Local-energy lower bounds in the M = 0⁺ sector of charges −2, −1, +3 with masses 4, 1, 6 in a plane

Particles 1, 2 and 3 have charges −2, −1, +3 and masses 4, 1, 6, and move in a continuous plane, with 1/r potentials. With ħ = 1,
H = p₁²/8 + p₂²/2 + p₃²/12 − 6/r₁ − 3/r₂ + 2/r₁₂,
where r₁ and r₂ are measured from particle 3 and p₃ = −p₁ − p₂.
The M = 0⁺ sector has angular momentum 0 and even parity under reflection. Its continuum starts at E∞ = −172.8, the 1s energy of the pair (1, 3), whose reduced mass is 2.4. Bound the bottom E₁ of its spectrum from below without knowing any higher level, with gaps relative to the binding energy B = E∞ − E₁.

Bounds and the final range are rounded outwards (lower ends down, upper ends up). Gaps come from the printed numbers.

Barta's inequality. Take φ = exp(−S), which needn't be normalizable. Writing ψ = φf gives ⟨H⟩ = ∫ |φ|² Σᵢ|∇ᵢf|²/(2mᵢ) + ⟨Hφ/φ⟩, so E₁ is at least the infimum of the local energy Hφ/φ = V + Σᵢ(ΔᵢS − |∇ᵢS|²)/(2mᵢ). The poles of the potential V cancel if S's slope in each distance is exactly that pair's reduced mass times its attraction, divided by ½ (in a plane), here 2.4 × 6/0.5, (6/7) × 3/0.5 and −0.8 × 2/0.5. That gives S₀ = 28.8r₁ + (36/7)r₂ − 3.2r₁₂ and, with θᵢ the angle at particle i,
Hφ/φ = −6812/35 + 23.04 cos θ₁ + (576/35) cos θ₂ − (864/35) cos θ₃.
This is least on a straight line, since a stationary triangle would need all three cosines' coefficients to share a strict sign. With particle 1, 2 or 3 in the middle it is −39532/175, −37228/175 or −22828/175, so E₁ ≥ −39532/175. Dropping the repulsion and p₃² gives −306, which is worse. From above, 111 Hylleraas terms give E₁ ≤ −174.755, which sets the scale B ≈ 1.955.

Cubic corrections. Take S = S₀ + P/(ℓ² + r₁² + r₂²) with ℓ = 0.09, where the cubic P leaves those slopes unchanged wherever two particles meet. Hφ/φ is concave in P, so the best P solves a convex problem. Its terms were dropped one at a time, always the one least missed on a sample of triangles. The table admits them in the reverse order, and gives the best bound so far:
term added | E₁ ≥ | gap/B
r₂(r₁² − r₁₂²) | −39532/175 | 26
r₁₂² | −213.1 | 20
r₁³ | −192.7 | 9.2
[r₁r₂(r₁ + r₂ − r₁₂) + r₁₂(r₁² + r₂²)/2] | −190.5 | 8.1
r₂³ | −187.3 | 6.4
r₁₂³ | −187.3 | 6.4
r₁(r₂² − r₁₂²) | −183.67 | 4.6
r₁² | −183.35 | 4.4
r₂² | −182.17 | 3.8
r₁₂(r₁² − r₂²) | −182.14 | 3.8
With all the terms, ℓ = 0.02 gives −188.8, ℓ = 0.04 gives −184.47, ℓ = 0.2 gives −185.7 and ℓ = 0.5 gives −195.4.

Certificates. Clearing denominators turns Hφ/φ − E into a polynomial of degree 11, and its Bernstein coefficients are checked to be nonnegative on boxes of size and shape that cover all triangles, however large. With P's coefficients rounded, which can cost a little,
P = 0.21r₁₂² − 3.1r₁³ − 1.9r₂(r₁² − r₁₂²) proves E₁ ≥ −193.3;
P = 0.0612r₁² + 0.142r₁₂² − 5.1r₁³ − 2.26r₂³ − 1.3r₁₂³ − 1.66r₁(r₂² − r₁₂²) − 3.18r₂(r₁² − r₁₂²) + 3.22[r₁r₂(r₁ + r₂ − r₁₂) + r₁₂(r₁² + r₂²)/2] proves E₁ ≥ −183.45. On a few triangles, the local energy of S₀ compares as follows with that for the last P, whose three parts use the unrounded slopes:
r₁, r₂, r₁₂ | Hφ/φ for S₀ | S's three slopes | V | terms linear in S | quadratic term | Hφ/φ
0.03, 0.06, 0.06 | −180.6 | 28.2, 4.43, −0.555 | −216.67 | 226.03 | −179.08 | −169.72
0.03, 0.15, 0.18 | −130.4 | 28.4, 2.72, 1.17 | −208.9 | 198.5 | −171.8 | −182.2
0.06, 0.03, 0.03 | −212.7 | 25.9, 5.32, −1.76 | −133.33 | 163.97 | −179.02 | −148.38
0.06, 0.3, 0.3 | −178.7 | 28.4, 2.07, 1.31 | −103.33 | 101.32 | −175.84 | −177.85
0.09, 0.12, 0.15 | −167.6 | 25.5, 4.36, 0.578 | −78.333 | 62.858 | −150.834 | −166.309
0.12, 0.15, 0.03 | −225.9 | 26.3, 4.70, −2.15 | −3.3 | 25.0 | −184.0 | −162.3
0.15, 0.06, 0.12 | −194.5 | 23.2, 6.39, −0.378 | −73.3 | 96.4 | −150.4 | −127.3
0.18, 0.24, 0.3 | −167.6 | 24.6, 4.44, 0.645 | −39.2 | 27.7 | −142.9 | −154.4

What holds the cubic bound down at ℓ = 0.09. The dual optimum (uncertified) is a distribution over the triangles where Hφ/φ is least. Each row merges nearby triangles and shows the heaviest:
weight | r₁, r₂, r₁₂
50% | 0.039, 0.139, 0.162
14% | infinitely large, as 1.00 : 0.88 : 0.12 (flat)
13% | 0.001, 0.107, 0.106 (flat)
11% | infinitely large, as ≈ 0 : 1.00 : 1.00 (flat)
10% | 0.0313, 0.0313, ≈ 0 (flat)
2% | 0.0452, ≈ 0, 0.0452 (flat)
< 1% | all others

Higher degrees. Take S = S₀ + P/(ℓ² + r₁² + r₂²)ⁿ, with P of degree 2n + 1 and ℓ from a coarse scan:
n | coefficients | ℓ | E₁ ≥ | gap/B | seconds
1 | 10 | 0.09 | −182.14 | 3.8 | 1
2 | 40 | 0.06 | −175.472 | 0.37 | 9
3 | 98 | 0.06 | −174.934 | 0.092 | 60
So −174.934 ≤ E₁ ≤ −174.755. The binding energy lies between 1.955 and 2.134.